Which occupied and virtual blocks of T1 and T2 matter: 10 electrons in 7 orbitals of the molecule CC(C)(N)S with its S–H14 bond stretched to 2.55 Å

The molecule C₃H₉NS (SMILES CC(C)(N)S, with its heavy atoms numbered from the left), with its S–H14 bond stretched from 1.33 to 2.55 Å. Bond lengths in Å: C2–S 1.92. We keep 10 electrons in 7 localized RHF/6-31G orbitals, and freeze the other 40. Filled in the mean field: 1 = s(S), 2 = σ(C2–S), 3 = σ(S–H14), 4 = sp(N), 5 = p(S). Empty: 6 = σ*(S–H14), 7 = σ*(C2–S).

H = Σ h_pq E_pq + ½ Σ (pq|rs)(E_pq E_rs − δ_qr E_ps), where E_pq = a_p†a_q + b_p†b_q, and a and b annihilate up and down electrons. Our bounds are for this finite model, defined by these rounded integrals, with h_pq = h_qp, (pq|rs) = (qp|rs) = (rs|pq) and all others zero. Repulsion integrals under 12 were replaced by their mean field. All energies are in millihartree.
h11 = −3807, h22 = −3694, h33 = −2760, h44 = −2628, h55 = −3370, h66 = −2763, h77 = −2907, h12 = −246, h13 = −81, h14 = 4, h16 = −30, h17 = 105, h23 = −22, h24 = 45, h27 = 259, h34 = −54, h36 = −625, h37 = 32, h46 = 4, h47 = 110, h67 = −24
(11|11) = 556, (11|22) = 376, (11|33) = 314, (11|44) = 169, (11|55) = 466, (11|66) = 343, (11|77) = 344, (22|22) = 554, (22|33) = 280, (22|44) = 241, (22|55) = 387, (22|66) = 294, (22|77) = 491, (33|33) = 382, (33|44) = 143, (33|55) = 298, (33|66) = 388, (33|77) = 253, (44|44) = 689, (44|55) = 176, (44|66) = 155, (44|77) = 276, (55|55) = 470, (55|66) = 317, (55|77) = 341, (66|66) = 415, (66|77) = 266, (77|77) = 505
(12|12) = 32, (13|13) = 38, (15|15) = 94, (16|16) = 52, (17|17) = 39, (23|23) = 13, (25|25) = 26, (26|26) = 13, (27|27) = 126, (35|35) = 13, (36|36) = 157, (47|47) = 20, (56|56) = 15, (57|57) = 15
(11|12) = −13, (11|17) = 29, (11|24) = 13, (11|27) = −97, (11|36) = 131, (11|46) = 12, (11|47) = −25, (11|67) = 18, (22|12) = 47, (22|17) = −55, (22|27) = 21, (22|34) = 14, (22|36) = 96, (22|37) = −16, (22|47) = −36, (33|13) = 23, (33|16) = 27, (33|23) = 12, (33|27) = −42, (33|36) = −40, (33|46) = 22, (33|47) = −17, (44|16) = −12, (44|17) = −20, (44|27) = 51, (44|36) = 32, (44|46) = −55, (44|47) = 74, (55|12) = 21, (55|27) = −77, (55|36) = 108, (55|47) = −24, (66|12) = 12, (66|13) = 14, (66|16) = 20, (66|27) = −50, (66|36) = −41, (66|46) = 23, (66|47) = −17, (77|12) = 22, (77|17) = −41, (77|27) = 75, (77|34) = 12, (77|36) = 80, (77|37) = −16, (77|47) = −31
(12|17) = −33, (13|16) = 44, (15|25) = 23, (15|57) = −15, (16|23) = 12, (16|26) = 12, (17|27) = −13, (23|26) = 12, (24|27) = −19, (25|57) = −18, (27|36) = −30, (34|36) = 15, (35|56) = 13

We want the energy E of the lowest singlet to within 0.2, using only some blocks of the three-index conditions. A block takes each factor from one class of the mean field's orbitals: occupied (o), {1,2,3,4,5}; virtual (v), {6,7}. The variational 2-RDM (two-electron reduced density matrix) lower bound, or bootstrap, is a semidefinite program. Its unknowns are the one- and two-body moments (expectation values), and it minimizes ⟨H⟩ under conditions that the true state meets. The moments that it finds, the minimizer, need not be those of any state. They can be taken real, and averaged over spin rotations and the changes of orbitals' signs that leave H unchanged. We start with the sum rules ⟨N⟩ = 10, ⟨E_pq N⟩ = 10⟨E_pq⟩ and ⟨S²⟩ = 0, and with ⟨O†O⟩ ≥ 0 for every O that removes two electrons (the P condition), adds two (Q) or moves one (G). At each step we try further conditions, shortlist them, and from that list keep the cheapest that meets the target, or else the cheapest that gains at least half as much as the best. A new block can be a matrix of its own, or share one with other blocks, which adds the entries between them. If it joins the last matrix that we kept, we count only the rise in cost.

For orbital 1, say, α1 = a1†a1, β1 = b1†b1, α1′ = 1 − α1, n1 = E11, m1 = 2 − n1, S1 is its spin, and z1 projects on zero occupation. A configuration lists the number of electrons in each orbital. The upper bound comes from a truncated configuration-interaction (CI) trial state, here multireference CISD (up to two electrons moved from 2222200 or 2202220), at −18987.342. Its main configurations, with their weights rounded down, are 2222200 82.0%, 2202220 15.9%, 2022202 0.95%, 1212220 0.22%, 2002222 0.19%, 1122202 0.11%. We build several such states with the help of full CI, which is affordable here, and pick one with a small error. Full CI also guides the search, by showing how much is left to gain. Numbers are computed in floating point unless they are called proved. Proved bounds are rounded outwards. Unproved energies and gains can be off by 1 in their last digit, as we round them so that they add up. Working uses the printed numbers, an expectation value given without working uses the unrounded moments, and a 0 may be a small number rounded.

Step 1. P, Q and G give −18988.604, which leaves a gap of 1.262. We show a few of the moments, rounded, in units of 10⁻⁴. We mostly pick ones that differ a lot from the trial state's, or that a test below depends on.
moment | meaning | trial state | minimizer
z5 | p(S) empty | 3 | 7
m2n6 | holes in σ(C2–S) times electrons in σ*(S–H14) | 98 | 203
m2n7 | holes in σ(C2–S) times electrons in σ*(C2–S) | 501 | 530
n6n7 | electrons in σ*(S–H14) times electrons in σ*(C2–S) | 106 | 236
E21² | a pair from s(S) to σ(C2–S) | 49 | 63
E65E53 | electrons from p(S) to σ*(S–H14) and from σ(S–H14) to p(S) | 0 | −8
E72E63 | electrons from σ(C2–S) to σ*(C2–S) and from σ(S–H14) to σ*(S–H14) | 479 | 706
Against the trial state, the minimizer changes the terms of H that move no electrons by +2.37. Among the others, it saves most on moving two electrons from σ(C2–S) and σ(S–H14) to σ*(S–H14) and σ*(C2–S) (−1.36), then an electron from σ(S–H14) to σ*(S–H14) (−0.88), then a pair from s(S) to σ*(C2–S) (−0.42).

To find the numbered tests, we scan thousands of simple three-index inequalities at the minimizer, and pick a few that it breaks, favouring short ones with a large estimated gain.

Erdahl's T1 condition is ⟨O†O + OO†⟩ ≥ 0 for any sum O of products of three annihilators. The three-body terms cancel.
(1) This tests the amplitude for moving a pair from s(S) to σ(C2–S) with the T1 operators u = a2b2a7, v = a1b1a7 and w = a5b5a7, writing (u,v) for ⟨u†v + vu†⟩.
(u,u) = ⟨α2β2α7 + α2′β2′α7′⟩ = ⟨α7 + α2′β2′ − α2′α7 − β2′α7⟩ = 154 + 118 − 136 − 129 = 7
(v,v) = ⟨α1β1α7 + α1′β1′α7′⟩ = ⟨α7 + α1′β1′ − α1′α7 − β1′α7⟩ = 154 + 17 − 19 − 18 = 134
(w,w) = ⟨α5β5α7 + α5′β5′α7′⟩ = ⟨α7 + α5′β5′ − α5′α7 − β5′α7⟩ = 154 + 7 − 6 − 7 = 148
(u,v) = ⟨a2†b2†b1a1⟩ = 31
(u,w) = ⟨a5†b5†b2a2⟩ = 22
(v,w) = ⟨a5†b5†b1a1⟩ = 10
For O = 9u − 2v − w, (O,O) = 81(7) + 4(134) + 148 − 36(31) − 18(22) + 4(10) = −221, which is impossible. The trial state gives 358.

T2 is like T1, but for products of a creator followed by two annihilators.
(2) This tests the amplitude for moving an electron from σ(S–H14) to σ*(S–H14) with the T2 operators u = b5†a3a5 and v = b5†a5a6.
(u,u) = ⟨α3α5β5′ + α3′α5′β5⟩ = ⟨β5′ + α3′α5′ − α3′β5′ − α5′β5′⟩ = 12 + 0 − 4 − 7 = 1
(v,v) = ⟨α5β5′α6 + α5′β5α6′⟩ = ⟨α5′ − α5′β5′ − α5′α6 + β5′α6⟩ = 12 − 7 − 12 + 7 = 0
(u,v) = ⟨a6†a3α5′ − a6†a3β5′⟩ = 0 − 4 = −4
For O = u + v, (O,O) = 1 + 0 + 2(−4) = −7, which is impossible. The trial state gives 0.

A condition's cost is its number of Lagrange multipliers: one for an equation or inequality, and r(r + 1)/2 for each spin block with r rows, which makes 3724 for P, Q and G. Its least eigenvalue is that of its matrix at the current minimizer, in the moments' units, with a row for each distinct product of operators. Its gain is the rise in the bound when we add it and solve again.
condition | cost | least eigenvalue | gain
T1 on ooo | 875 | 8218 | 0.000
T1 on oov | 1485 | −9.7 | 0.090
T1 on ovv | 225 | −5.3 | 0.008
T1 on vvv | 3 | 8249 | 0.000
T2 on o†oo | 9150 | −4.5 | 0.023
T2 on o†ov | 6325 | −15 | 0.151
T2 on o†vv | 225 | 8211 | 0.000
T2 on v†oo | 1485 | 8201 | 0.000
T2 on v†ov | 1030 | −9.2 | 0.034
T2 on v†vv | 39 | 3.6 | 0.000
We keep T1 on oov, and the gap falls to 1.172.

Step 2.
moment | meaning | trial state | minimizer
m2n6 | holes in σ(C2–S) times electrons in σ*(S–H14) | 98 | 153
n6n7 | electrons in σ*(S–H14) times electrons in σ*(C2–S) | 106 | 180
E62E23 | electrons from σ(C2–S) to σ*(S–H14) and from σ(S–H14) to σ(C2–S) | 1 | −37
E72E63 | electrons from σ(C2–S) to σ*(C2–S) and from σ(S–H14) to σ*(S–H14) | 479 | 694
E73E67 | electrons from σ(S–H14) to σ*(C2–S) and from σ*(C2–S) to σ*(S–H14) | 0 | 20

(3) This tests the amplitude for moving an electron from σ(S–H14) to σ*(S–H14) with the T2 operators u = b7†a3a7, v = b7†a6a7 and w = b2†a3a7.
(u,u) = ⟨α3α7β7′ + α3′α7′β7⟩ = ⟨α7 − α3′α7 + α3′β7 − α7β7⟩ = 9
(v,v) = ⟨α6α7β7′ + α6′α7′β7⟩ = ⟨β7 + α6α7 − α6β7 − α7β7⟩ = 10
(w,w) = ⟨β2′α3α7 + β2α3′α7′⟩ = ⟨α3′ − β2′α3′ + β2′α7 − α3′α7⟩ = 1700
(u,v) = ⟨a6†a3α7 − a6†a3β7⟩ = −12
(u,w) = ⟨b7†b2α3′ − b7†b2α7⟩ = 69
(v,w) = ⟨−a3†b7†b2a6⟩ = 85
For O = 11u + 11v − w, (O,O) = 121(9) + 121(10) + 1700 + 242(−12) − 22(69) − 22(85) = −2293, which is impossible. The trial state gives 864.

(4) This tests the amplitude for moving an electron from σ(S–H14) to σ*(S–H14) with the T1 operators u = a2b3a7, v = b2a6a7 and w = a1b3a7.
(u,u) = ⟨α2β3α7 + α2′β3′α7′⟩ = ⟨α7 + α2′β3′ − α2′α7 − β3′α7⟩ = 155 + 31 − 136 − 35 = 15
(v,v) = ⟨β2α6α7 + β2′α6′α7′⟩ = ⟨β2′ − β2′α6 − β2′α7 + α6α7⟩ = 138 − 36 − 128 + 44 = 18
(w,w) = ⟨α1β3α7 + α1′β3′α7′⟩ = ⟨α7 + α1′β3′ − α1′α7 − β3′α7⟩ = 155 + 15 − 18 − 35 = 117
(u,v) = ⟨−a6†b2†b3a2⟩ = 16
(u,w) = ⟨−a2†a1β3′ + a2†a1α7⟩ = −3 + 35 = 32
(v,w) = ⟨−a6†b2†b3a1⟩ = −5
For O = 3u − 2v − w, (O,O) = 9(15) + 4(18) + 117 − 12(16) − 6(32) + 4(−5) = −80, which is impossible. The trial state gives 86.

From here on we list a block on its own only if its least eigenvalue is negative, and among the six lowest for single blocks. We try only a few shared matrices: up to five that add a block to the last matrix that we kept and, from step 3, up to two that pair new blocks of the other type, T1 or T2. Where there are more to choose from, we compare their least eigenvalues, and favour low ones. We solve with 12 conditions, and list 7.
condition | cost | least eigenvalue | gain
T1 on ovv | 225 | −4.0 | 0.004
T2 on o†oo | 9150 | −2.1 | 0.013
T2 on o†ov | 6325 | −11 | 0.111
T2 on v†ov | 1030 | −2.2 | 0.005
T1 on oov and ooo in one matrix | 3075 | −3.3 | 0.021
T1 on oov and ovv in one matrix | 1325 | −25 | 0.155
T1 on oov and vvv in one matrix | 103 | −0.87 | 0.004
We keep T1 on oov and ovv in one matrix, and the gap falls to 1.017.

Step 3. The unit is now 10⁻⁵.
moment | meaning | trial state | minimizer
m5 | holes in p(S) | 55 | 175
z5 | p(S) empty | 27 | 67
S5·S6 | spin correlation of p(S) and σ*(S–H14) | 0 | −45
E63 | an electron from σ(S–H14) to σ*(S–H14) | −272 | −191
E72E63 | electrons from σ(C2–S) to σ*(C2–S) and from σ(S–H14) to σ*(S–H14) | 4788 | 6571

(5) This tests the amplitude for moving an electron from σ(S–H14) to σ*(S–H14) with the T2 operators u = b5†a5a6, v = b5†a3a5 and w = b5†a5a7.
(u,u) = ⟨α5β5′α6 + α5′β5α6′⟩ = ⟨α5′ − α5′β5′ − α5′α6 + β5′α6⟩ = 87 − 67 − 84 + 54 = −10, which is already impossible
(v,v) = ⟨α3α5β5′ + α3′α5′β5⟩ = ⟨β5′ + α3′α5′ − α3′β5′ − α5′β5′⟩ = 87 + 11 − 19 − 67 = 12
(w,w) = ⟨α5β5′α7 + α5′β5α7′⟩ = ⟨α5′ − α5′β5′ − α5′α7 + β5′α7⟩ = 87 − 67 − 48 + 53 = 25
(u,v) = ⟨a6†a3α5′ − a6†a3β5′⟩ = 5 − 24 = −19
(u,w) = ⟨−a7†a6α5′ + a7†a6β5′⟩ = −(−4) + (−1) = 3
(v,w) = ⟨a7†a3α5′ − a7†a3β5′⟩ = −1 − (−3) = 2
For O = 8u + 5v − w, (O,O) = 64(−10) + 25(12) + 25 + 80(−19) − 16(3) − 10(2) = −1903, which is impossible. The trial state gives 0.

We solve with 12 conditions, and list 7.
condition | cost | least eigenvalue | gain
T2 on o†oo | 9150 | −13 | 0.010
T2 on o†ov | 6325 | −45 | 0.078
T2 on v†ov | 1030 | −7.3 | 0.001
T1 on oov, ovv and ooo in one matrix | 3925 | −72 | 0.227
T1 on oov, ovv and vvv in one matrix | 143 | −18 | 0.010
T2 on o†oo and o†ov in one matrix | 30475 | −96 | 0.333
T2 on o†ov and v†oo in one matrix | 13810 | −83 | 0.188
We keep T1 on oov, ovv and ooo in one matrix, and the gap falls to 0.790.

Step 4. The unit is now 10⁻⁴.
moment | meaning | trial state | minimizer
m5 | holes in p(S) | 5 | 14
m2m3 | holes in σ(C2–S) times holes in σ(S–H14) | 94 | 58
m3n7 | holes in σ(S–H14) times electrons in σ*(C2–S) | 107 | 66
E63 | an electron from σ(S–H14) to σ*(S–H14) | −27 | −23
E72E63 | electrons from σ(C2–S) to σ*(C2–S) and from σ(S–H14) to σ*(S–H14) | 479 | 628
Against the trial state, the minimizer changes the terms of H that move no electrons by +1.64. Among the others, it saves most on moving two electrons from σ(C2–S) and σ(S–H14) to σ*(S–H14) and σ*(C2–S) (−0.90), then an electron from σ(S–H14) to σ*(S–H14) (−0.39), then a pair from σ(C2–S) to σ*(C2–S) (−0.29).

We solve with 10 conditions, and list 5.
condition | cost | least eigenvalue | gain
T2 on o†oo | 9150 | −1.0 | 0.010
T2 on o†ov | 6325 | −3.2 | 0.043
T1 on oov, ovv, ooo and vvv in one matrix | 223 | −2.1 | 0.028
T2 on o†ov and v†oo in one matrix | 13810 | −7.4 | 0.122
T2 on o†oo and o†ov in one matrix | 30475 | −6.9 | 0.233
We keep T2 on o†ov and v†oo in one matrix, and the gap falls to 0.668.

Step 5.
moment | meaning | trial state | minimizer
m5 | holes in p(S) | 5 | 18
z5 | p(S) empty | 3 | 5
m3n7 | holes in σ(S–H14) times electrons in σ*(C2–S) | 107 | 75
S5·S6 | spin correlation of p(S) and σ*(S–H14) | 0 | −4
E63 | an electron from σ(S–H14) to σ*(S–H14) | −27 | −26

(6) This tests the amplitude for moving an electron from σ(S–H14) to σ*(S–H14) with the T2 operators u = b5†a5a6, v = b5†a3a5 and w = b5†a4a5.
(u,u) = ⟨α5β5′α6 + α5′β5α6′⟩ = ⟨α5′ − α5′β5′ − α5′α6 + β5′α6⟩ = 9 − 5 − 9 + 6 = 1
(v,v) = ⟨α3α5β5′ + α3′α5′β5⟩ = ⟨β5′ + α3′α5′ − α3′β5′ − α5′β5′⟩ = 9 + 0 − 2 − 5 = 2
(w,w) = ⟨α4α5β5′ + α4′α5′β5⟩ = ⟨β5′ + α4′α5′ − α4′β5′ − α5′β5′⟩ = 9 + 2 − 2 − 5 = 4
(u,v) = ⟨a6†a3α5′ − a6†a3β5′⟩ = 0 − 2 = −2
(u,w) = ⟨a6†a4α5′ − a6†a4β5′⟩ = 0 − 0 = 0
(v,w) = ⟨−a4†a3α5′ + a4†a3β5′⟩ = −(−1) + 0 = 1
For O = 5u + 4v − w, (O,O) = 25(1) + 16(2) + 4 + 40(−2) − 10(0) − 8(1) = −27, which is impossible. The trial state gives 0.

We solve with 9 conditions, and list 5.
condition | cost | least eigenvalue | gain
T2 on o†oo | 9150 | −0.04 | 0.000
T2 on o†ov, v†oo and o†oo in one matrix | 31400 | −6.8 | 0.279
T2 on o†ov, v†oo and o†vv in one matrix | 3575 | −1.0 | 0.040
T2 on o†ov, v†oo and v†ov in one matrix | 8430 | −6.8 | 0.193
T2 on o†ov, v†oo and v†vv in one matrix | 1379 | −0.97 | 0.025
We keep T2 on o†ov, v†oo and v†ov in one matrix, and the gap falls to 0.475.

Step 6. The unit is now 10⁻⁵.
moment | meaning | trial state | minimizer
m5 | holes in p(S) | 55 | 185
S5·S6 | spin correlation of p(S) and σ*(S–H14) | 0 | −58
E63 | an electron from σ(S–H14) to σ*(S–H14) | −272 | −110
E72² | a pair from σ(C2–S) to σ*(C2–S) | −21250 | −21510
E65E53 | electrons from p(S) to σ*(S–H14) and from σ(S–H14) to p(S) | 0 | −55

(7) This tests the amplitude for moving an electron from σ(S–H14) to σ*(S–H14) with the T2 operators u = b5†a5a6 and v = b5†a3a5.
(u,u) = ⟨α5β5′α6 + α5′β5α6′⟩ = ⟨α5′ − α5′β5′ − α5′α6 + β5′α6⟩ = 92 − 40 − 90 + 51 = 13
(v,v) = ⟨α3α5β5′ + α3′α5′β5⟩ = ⟨β5′ + α3′α5′ − α3′β5′ − α5′β5′⟩ = 92 + 2 − 23 − 40 = 31
(u,v) = ⟨a6†a3α5′ − a6†a3β5′⟩ = 1 − 29 = −28
For O = 3u + 2v, (O,O) = 9(13) + 4(31) + 12(−28) = −95, which is impossible. The trial state gives 0.

We solve with 7 conditions, and list 3.
condition | cost | least eigenvalue | gain
T2 on o†ov, v†oo, v†ov and o†oo in one matrix | 37400 | −34 | 0.233
T2 on o†ov, v†oo, v†ov and o†vv in one matrix | 4475 | −99 | 0.101
T2 on o†ov, v†oo, v†ov and v†vv in one matrix | 1739 | −36 | 0.071
We keep T2 on o†ov, v†oo, v†ov and o†oo in one matrix, and the gap falls to 0.242.

Step 7.
moment | meaning | trial state | minimizer
m1 | holes in s(S) | 639 | 685
m2m3 | holes in σ(C2–S) times holes in σ(S–H14) | 943 | 838
m3n7 | holes in σ(S–H14) times electrons in σ*(C2–S) | 1066 | 934
E31 | an electron from s(S) to σ(S–H14) | 2853 | 2988
E72² | a pair from σ(C2–S) to σ*(C2–S) | −21250 | −21448
Against the trial state, the minimizer changes the terms of H that move no electrons by +0.769. Among the others, it saves most on moving a pair from σ(C2–S) to σ*(C2–S) (−0.249), then an electron from s(S) to σ(S–H14) (−0.137), then an electron from σ(S–H14) to σ*(S–H14) (−0.134).

We solve with 5 conditions, and list 2.
condition | cost | least eigenvalue | gain
T2 on o†ov, v†oo, v†ov, o†oo and o†vv in one matrix | 7225 | −39 | 0.069
T2 on o†ov, v†oo, v†ov, o†oo and v†vv in one matrix | 2839 | −33 | 0.056
We keep T2 on o†ov, v†oo, v†ov, o†oo and v†vv in one matrix, and the gap falls to 0.186.

T2′ extends T2 by letting each of its two squares add its own single annihilators, on any of the same orbitals, to O.
These seven additions cost 69214, and meet the target. Leaving out each matrix in turn would lose 0.000 and 0.604. So T1 on oov, ovv and ooo in one matrix, the costliest that the target can spare, could now be dropped, which would save 6735 and leave a gap of 0.186. For comparison, P, Q and G would leave 0.762 with all of T1 at a cost of 6958, or 0.153 with all of T2′ at a cost of 74781.

For the conditions that we kept, the Lagrange multipliers write H as a constant plus terms with nonnegative expectation values (a sum-of-squares certificate, too long to print). Rounding them and the trial state, checking in exact arithmetic and rounding the result outwards proves −18987.528 ≤ E ≤ −18987.342.
Evaluating the certificate in the trial state shows where the remaining gap is, rounded so as to add up: 0.028 in Q, 0.017 in G, 0.002 in T1 on oov, ovv and ooo in one matrix and 0.139 in T2 on o†ov, v†oo, v†ov, o†oo and v†vv in one matrix. The other condition has under 0.001. Full CI gives −18987.477, so 0.135 of the gap is the trial state's own error.